Bounds from concavity in the Hubbard model on the ruby lattice at n = 2/3

Spin-½ electrons move on an infinite two-dimensional lattice with sites A, B, C, D, E and F in each cell. Each cell's bonds, with the far end's cell offset in brackets, are of two types:
  α: A–B, A–F, B–C, C–D, D–E, E–F
  β: A–C(1,0), F–D(1,0), A–E(0,1), B–D(0,1), E–C(1,−1), F–B(1,−1)
Each site has four bonds.

  H = −Σ_bonds t T_ij + Σ_sites U d_i,

with T_ij = Σ_σ (c†_iσ c_jσ + h.c.), n_i = n_i↑ + n_i↓ and d_i = n_i↑ n_i↓. Here t = 1 and U = 1. There are n = 2/3 electrons per site, or 4 per cell, and e is the ground-state energy per site. What do energy bounds at other values of U prove about w = ⟨∂H/∂U⟩ per site, in any ground state at U = 1?

Bounds on e and w are rounded outwards (lower ones down, upper ones up), and a tiny safety margin can shift even round values. Gaps come from the printed numbers.

Here w = ⟨d_i⟩, averaged over equivalent terms. The ground state at U = 1 is a trial state at any other U, so e(U) ≤ e(1) + (U − 1)w. A lower bound at a larger U therefore limits w from below, and one at a smaller U from above.

Lower bounds come from Anderson's argument. In a symmetry-averaged state equivalent terms have equal means, so one cell of H − μ Σ n_i has the same mean as any cluster operator h with the same total coefficient for each type of term. That mean is at least the lowest level of h over all particle numbers. All sites are equivalent. The coefficients are optimized on the sites A00 B00 D01 E01, and then on A01 B01 E01 F01 E02 B10 C11 D11, there with T_ij and S_i·S_j allowed on further pairs (S_i the spin at i), in 11 s a point. Sites are named by position, so B10 is site B of cell (1,0). Upper bounds are from mean-field states or strips in matrix-product states of bond dimension up to 64. The gap between the two is given relative to the energy that the upper bound gains over uncorrelated sites, filled at random so as to minimize just the on-site terms. These have energy 0.

At U = 1, with sites numbered from 1 as listed, the coefficients on four sites, at μ = 0.235, round to
  h = −6(T_12 + T_34)/2 − 6(T_14 + T_23)/2 + 6(d_1 + d_2 + d_3 + d_4)/4 − 1.41(n_1 + n_2 + n_3 + n_4)/4.
With 0, 1, 2, … electrons the lowest levels are about 0.00, −6.35, −12.358, −12.348, −12.357, −11.55, −10.77, −3.97, 3.18. The proved minimum gives e ≥ [−12.3579 + 0.235 × 4]/6 ≥ −1.903.

At U = 2, the coefficients on four sites, at μ = 0.444, round to
  h = −6(T_12 + T_34)/2 − 6(T_14 + T_23)/2 + 12(d_1 + d_2 + d_3 + d_4)/4 − 2.664(n_1 + n_2 + n_3 + n_4)/4.
The levels are about 0.00, −6.67, −12.688, −12.660, −12.687, −10.99, −9.35, −1.66, 6.67. The proved minimum gives e ≥ [−12.6878 + 0.444 × 4]/6 ≥ −1.819.

The table's other lower bounds, including all those on 8 sites, come from separate certificates that are not shown. Unless stated otherwise, what follows uses the better lower bound in each row.
U | lower bound, 4 sites | lower bound, 8 sites | upper bound | gap
0 | −2.001 | −1.746 | – | –
0.25 | −1.975 | −1.719 | – | –
0.5 | −1.950 | −1.693 | −1.494 | 13%
0.75 | −1.926 | −1.669 | – | –
1 | −1.903 | −1.645 | −1.439 | 14%
1.5 | −1.860 | −1.601 | – | –
2 | −1.819 | −1.561 | −1.327 | 18%
3 | −1.745 | −1.489 | – | –
4 | −1.681 | −1.429 | – | –

The chords from U = 1 are:
  to 0: w ≤ (−1.439 + 1.746) ≤ 0.307
  to 0.25: w ≤ (−1.439 + 1.719)/0.75 ≤ 0.374
  to 0.5: w ≤ (−1.439 + 1.693)/0.5 ≤ 0.508
  to 0.75: w ≤ (−1.439 + 1.669)/0.25 ≤ 0.920
  to 1.5: w ≥ (−1.601 + 1.439)/0.5 ≥ −0.324
  to 2: w ≥ (−1.561 + 1.439) ≥ −0.122
  to 3: w ≥ (−1.489 + 1.439)/2 ≥ −0.025
  to 4: w ≥ (−1.429 + 1.439)/3 ≥ 0.003
So 0.003 ≤ w ≤ 0.307, from U = 4 and 0. The trial state has 0.111 (uncertified). With four sites the range is −0.081 to 0.562. The short chord to 1.5 is not the best, and over so small a step the gap 0.206 amounts to 0.41 in w.

At U = 0.5 the best chords go to 4 and 0: w ≥ (−1.429 + 1.494)/3.5 ≥ 0.018 and w ≤ (−1.494 + 1.746)/0.5 ≤ 0.504, against 0.111 in the trial state.
At U = 2 the best chords go to 4 and 0: w ≥ (−1.429 + 1.327)/2 ≥ −0.051 and w ≤ (−1.327 + 1.746)/2 ≤ 0.210, against 0.111 in the trial state.
These two ranges overlap, so they do not prove that w changes at all. Concavity also fills in the table: e(1.25) is at least the average of −1.645 and −1.601, so at least −1.623, and at most −1.439 + 0.25 × (0.307) ≤ −1.362.